A one-dimensional complex A₂BC with contact forces

The real line holds two bosons A of mass 9 and charge −1, one particle B of mass 9 and charge 1 and one particle C of mass 5 and charge 1. H = Σpᵢ²/2mᵢ + Σgᵢⱼδ(xᵢ − xⱼ) over six pairs (ħ = 1), with the charges' products g(AA) = 1, g(AB) = −1, g(AC) = −1 and g(BC) = 1. Is A₂BC stable, and where is the bottom E of its spectrum?

Decimal bounds, including those on the margin of stability, are rounded outwards (lower ones down, upper ones up). Percentages come from the printed bounds.

A pair of reduced mass μ has the cusp exp(−κ|x|), with κ = −μg: κ(AA) = −1 × 9/2 = −9/2, κ(AB) = 1 × 9/2 = 9/2, κ(AC) = 1 × 45/14 = 45/14 and κ(BC) = −1 × 45/14 = −45/14. So AB is bound at −½ × 9/2 × 1 = −9/4 and AC is bound at −½ × 45/14 × 1 = −45/28.

Hall–Post: the internal kinetic energy is the sum of the pairs' relative ones with weights (mᵢ + mⱼ)/32, and each weight divides that pair's energy. Dropping the AA and BC repulsion leaves E ≥ −2 × (9/4)/(9/16) − 2 × (45/28)/(7/16) = −752/49 ≥ −15.3470.

Barta: E is at least the least Hψ/ψ of any positive ψ. The product ψ of the six cusps cancels every δ, and decays in each gap at the rate a = Σκ of the pairs spanning it. With vᵢ = −∂ᵢ ln ψ/mᵢ, the six orderings up to reflection have
ordering | a | v | Hψ/ψ = −Σ½mv²
AABC | 45/14, 108/7, 45/14 | −5/14, −19/14, 19/14, 9/14 | −225/392 − 3249/392 − 3249/392 − 405/392 = −891/49
AACB | 45/14, 108/7, 81/14 | −5/14, −19/14, 27/14, 9/14 | −225/392 − 3249/392 − 3645/392 − 729/392 = −981/49
ABAC | 45/14, 0, 45/14 | −5/14, 5/14, −5/14, 9/14 | −225/392 − 225/392 − 225/392 − 405/392 = −135/49
ABCA | 45/14, 0, 45/14 | −5/14, 5/14, −9/14, 5/14 | −225/392 − 225/392 − 405/392 − 225/392 = −135/49
ACAB | 45/14, 0, 81/14 | −5/14, 9/14, −9/14, 9/14 | −225/392 − 405/392 − 729/392 − 729/392 = −261/49
BAAC | 81/14, 0, 45/14 | −9/14, 9/14, −5/14, 9/14 | −729/392 − 729/392 − 225/392 − 405/392 = −261/49
The least value, in AACB, proves E ≥ −981/49 ≥ −20.0205. The rate between AB and AC is 0, so ψ is not normalizable and is no trial state.

The v need not be a gradient. Squaring ∂ᵢ + mᵢvᵢ proves E ≥ −max Σ½mv² whenever the separation speeds of two neighbours, before and after their exchange, add up to at least −2g: −2 for AA, 2 for AB, 2 for AC and −2 for BC. The optimum rounds to this, with v reversed and negated in mirror images.
ordering | v | Σ½mv²
AABC | 0, −0.83, 0.81, 0.03 | 6.05475
AACB | 0, −0.71, 1.24, 0.02 | 6.11425
ABAC | −0.82, −0.06, 0.3, 1.03 | 6.09925
ABCA | −0.74, 0.4, −0.6, 0.67 | 6.10425
ACAB | −0.79, −0.06, −0.01, 0.85 | 6.06915
BAAC | −0.65, 0.59, −0.41, 0.86 | 6.07315
In BAAC, for instance, BA has 1.24 + 0.76 = 2 with ABAC, AA has 2 × (−1) = −2 and AC has 1.27 + 0.73 = 2 with BACA. Hence E ≥ −6.11425.

For an upper bound, let the rate in a gap depend freely on the two groups that it separates: a = 5.2 for A–ABC, 6.2 for B–A₂C, 4.1 for C–A₂B, 13 for A₂–BC and 3.2 for AB–AC.
ordering | probability | v | Σ½mv² | contacts Σga
AABC | 0.0666 | −26/45, −13/15, 89/90, 0.82 | 10.96 | 5.2 − 13 + 4.1 = −3.7
AACB | 0.0440 | −26/45, −13/15, 1.36, 31/45 | 11.64 | 5.2 − 13 + 6.2 = −1.6
ABAC | 0.2705 | −26/45, 2/9, −0.1, 0.82 | 3.450 | −5.2 − 3.2 − 4.1 = −12.5
ABCA | 0.2132 | −26/45, 2/9, −0.4, 26/45 | 3.627 | −5.2 + 3.2 − 5.2 = −7.2
ACAB | 0.1789 | −26/45, 0.4, −1/3, 31/45 | 4.538 | −5.2 − 3.2 − 6.2 = −14.6
BAAC | 0.2268 | −31/45, 1/3, −0.1, 0.82 | 4.362 | −6.2 + 3.2 − 4.1 = −7.1
The unrounded entries give E ≤ −4.7047, and sums of 3, 8 and 24 such functions, with identical particles told apart and then symmetrized, give −4.7647, −4.9251 and −4.9785 (1.5 s).

Against E ≤ −4.9785, relative gaps are 208% for Hall–Post, 302% for Barta and 22% for the unrounded v, whose bound is −6.0846 (20 ms). Dropping the AA repulsion lowers that to −7.491. Dropping the BC repulsion lowers that to −7.692. Uncertified, the optimum's multipliers (and the trial state) give probability 0.173 (0.262) to ABAC, 0.216 (0.204) to BAAC and 0.129 (0.192) to ACAB, the trial state's three likeliest orderings, while ⟨δ⟩ is 0.13 (1.15) for AA, 3.61 (3.50) for AB, 2.79 (2.62) for AC and 0.50 (1.20) for BC.

The same bound on the fragments gives thresholds of at least −4.0001 for C + A₂B, −27/7 for AB + AC, at least −3.2680 for A + ABC, at least −3.1767 for B + A₂C and 0 for A₂ + BC. So A₂BC is stable, by at least 0.9784, or about 20% of |E|.